Contact forces on a line: energy bounds for AAB, AAC and AABC with masses 1 : 2 : 2

Particles on a continuous line, at zero total momentum, have H = Σpᵢ²/2mᵢ − Σgᵢⱼ δ(xᵢ − xⱼ), with ħ = 1, masses m_A = 1, m_B = 2 and m_C = 2, and couplings g_AA = 0, g_AB = 3, g_AC = 4 and g_BC = 4. Like particles are bosons. Bound the bottom E of the spectrum of AAB, AAC and AABC, and test its stability.

Bounds given as decimals are rounded outwards (lower ones down, upper ones up), and decimal values of ε down. Percentages come from the printed numbers.

Pairs. If the kinetic energy is shared out as Σaᵢⱼpᵢⱼ², with pᵢⱼ conjugate to xᵢ − xⱼ, each attractive pair contributes at least −g²/4a. With μ the reduced mass, the naive a = 1/[2μ(N − 1)], for N particles, drops the pairs' overall motion, and Hall and Post's a = (mᵢ + mⱼ)/(2μΣm) does not. Their optimized version also mixes spectators' momenta into each pᵢⱼ (particles are numbered alphabetically). Percentages are gaps to the best upper bound, relative to its size.
For AAB, the attractive pairs AB get a = 3/8 and E ≥ 2 × (−6) = −12 (97%), or a = 9/16 and E ≥ 2 × (−4) = −8 (31%). With p₁₃ = (p₁ − p₃)/2 − (21/64)p₂, the shares can be a = 0.72817, rounded down, and E ≥ −6.180 (1.5%).
For AAC, the attractive pairs AC get a = 3/8 and E ≥ 2 × (−32/3) = −64/3 (97%), or a = 9/16 and E ≥ 2 × (−64/9) = −128/9 (31%). With p₁₃ = (p₁ − p₃)/2 − (21/64)p₂, the shares can be a = 0.7281, rounded down, and E ≥ −10.99 (1.6%).
For AABC, the attractive pairs AB, AC and BC get a = (1/4, 1/4, 1/6) and E ≥ 2 × (−9) + 2 × (−16) − 24 = −74 (110%), or a = (3/8, 3/8, 1/3) and E ≥ 2 × (−6) + 2 × (−32/3) − 12 = −136/3 (29%). With p₁₃ = (p₁ − p₃)/2 − (1/4)p₂ − (25/128)p₄, p₁₄ = (p₁ − p₄)/2 − (35/122)p₂ − (14/61)p₃ and p₃₄ = (p₃ − p₄)/2 − (1/24)(p₁ + p₂), the shares can be a = (0.36688, 0.47368, 0.36256), rounded down, and E ≥ −40.19 (14%).

Orderings. Cut space into the orderings of the particles, and split each contact's g into shares y and y′ for the two orderings that meet there. In one ordering, give the particles numbers u that step up by y from left to right. Completing the squares |∂ᵢΨ + 2mᵢuᵢΨ|², with Σmu shifted to 0, absorbs those shares and leaves the energy ε = −2[Σmu² − (Σmu)²/Σm], so E ≥ min ε. One choice is y = g/2. Another is Barta's, 2mᵢuᵢ = −∂ᵢ ln ψ for ψ = exp(−Σκᵢⱼ|xᵢ − xⱼ|) with κ = μg, and then ε is ψ's local energy. Mirror images are counted together.
For AAB, κ = 0 (AA) and 2 (AB).
ordering | ε for y = g/2 | 2mu from ψ | its ε
AAB | −9/2 | −2, −2, 4 | −8
ABA | −9 | −2, 0, 2 | −4
Halving is limited by ABA, where u = (0, 3/2, 3) and E ≥ −2[27/2 − 6²/4] = −9 (48%). Barta's choice is limited by AAB, and gives E ≥ −8 (31%).
For AAC, κ = 0 (AA) and 8/3 (AC).
ordering | ε for y = g/2 | 2mu from ψ | its ε
AAC | −8 | −8/3, −8/3, 16/3 | −128/9
ACA | −16 | −8/3, 0, 8/3 | −64/9
Halving is limited by ACA, where u = (0, 2, 4) and E ≥ −2[24 − 8²/4] = −16 (48%). Barta's choice is limited by AAC, and gives E ≥ −128/9 (31%).
For AABC, κ = 0 (AA), 2 (AB), 8/3 (AC) and 4 (BC).
ordering | ε for y = g/2 | 2mu from ψ | its ε
AABC | −74/3 | −14/3, −14/3, 0, 28/3 | −392/9
AACB | −32 | −14/3, −14/3, 4/3, 8 | −344/9
ABAC | −125/3 | −14/3, −4, −2/3, 28/3 | −332/9
ABCA | −461/12 | −14/3, −4, 4, 14/3 | −268/9
ACAB | −146/3 | −14/3, −4, 2/3, 8 | −280/9
BAAC | −74/3 | −8, −2/3, −2/3, 28/3 | −344/9
Halving is limited by ACAB, where u = (0, 2, 4, 11/2) and E ≥ −2[169/2 − 19²/6] = −146/3 (38%). Barta's choice is limited by AABC, and gives E ≥ −392/9 (24%).

Best shares. Maximizing min ε, with y + y′ ≥ g at each contact, is a convex problem, whose solution is rounded here. The last column compares its multipliers with the orderings' probabilities in the best one-term trial state, each rounded so that they add up to 1. For AAB:
ordering | y | ε | probability
AAB | 0, 1.76 | −6.196 | 0.586 / 0.537
ABA | 1.24, 1.24 | −6.151 | 0.414 / 0.463
So E ≥ −6.196, and with six decimals in y, E ≥ −6.177 (1.4%, 0.05 s).
For AAC:
ordering | y | ε | probability
AAC | 0, 2.34 | −10.96 | 0.586 / 0.532
ACA | 1.66, 1.66 | −11.03 | 0.414 / 0.468
So E ≥ −11.03, and with six decimals in y, E ≥ −10.99 (1.6%, <0.01 s).
For AABC:
ordering | y | ε | probability
AABC | 0, 2.036, 2.165 | −35.31 | 0.163 / 0.148
AACB | 0, 2.355, 1.835 | −35.30 | 0.172 / 0.167
ABAC | 1.319, 0.964, 2.303 | −35.31 | 0.154 / 0.150
ABCA | 1.526, 2, 1.697 | −35.30 | 0.258 / 0.275
ACAB | 1.506, 1.645, 1.474 | −35.31 | 0.160 / 0.168
BAAC | 1.681, 0, 2.494 | −35.31 | 0.093 / 0.092
So E ≥ −35.31 (0.34%, 0.03 s).

Upper bounds. The state exp(−Σ c × gap between neighbours) is continuous if each rate c depends only on the two groups that the gap separates, and an ordering then has weight Π1/c, as does its mirror image.
For AAB, ψ has c = 2 (A|AB) and 4 (B|AA), and the weighted mean of its ε gives E ≤ −6. Rates (2.2, 3.8) give −6.068, and a sum of six such terms gives −6.090 (0.2 s).
For AAC, ψ has c = 8/3 (A|AC) and 16/3 (C|AA), and the weighted mean of its ε gives E ≤ −32/3. Rates (2.9, 5.1) give −10.78, and a sum of six such terms gives −10.82 (0.1 s).
For AABC, ψ has c = 14/3 (A|ABC), 8 (B|AAC), 28/3 (C|AAB), 28/3 (AA|BC) and 26/3 (AB|AC), and the weighted mean of its ε gives E ≤ −35.03. Rates (4.9, 8, 9, 9, 8.9) give −35.14, and a sum of six such terms gives −35.19 (3.0 s).

Result. The same method bounds the fragments, whose energies are the break-up thresholds. For AAB, −6.177 ≤ E ≤ −6.090. The thresholds obey E(AB) ≥ −3 and E(AA) ≥ 0, so AAB is stable by at least 3.0. For AAC, −10.99 ≤ E ≤ −10.82. The thresholds obey E(AC) ≥ −16/3 and E(AA) ≥ 0, so AAC is stable by at least 5.4. For AABC, −35.31 ≤ E ≤ −35.19. The thresholds obey E(ABC) ≥ −21.28, E(AAC) ≥ −10.99, E(AC) + E(AB) ≥ −8.34 and E(BC) + E(AA) ≥ −8.00, and the rest are no lower than the last, so AABC is stable by at least 13.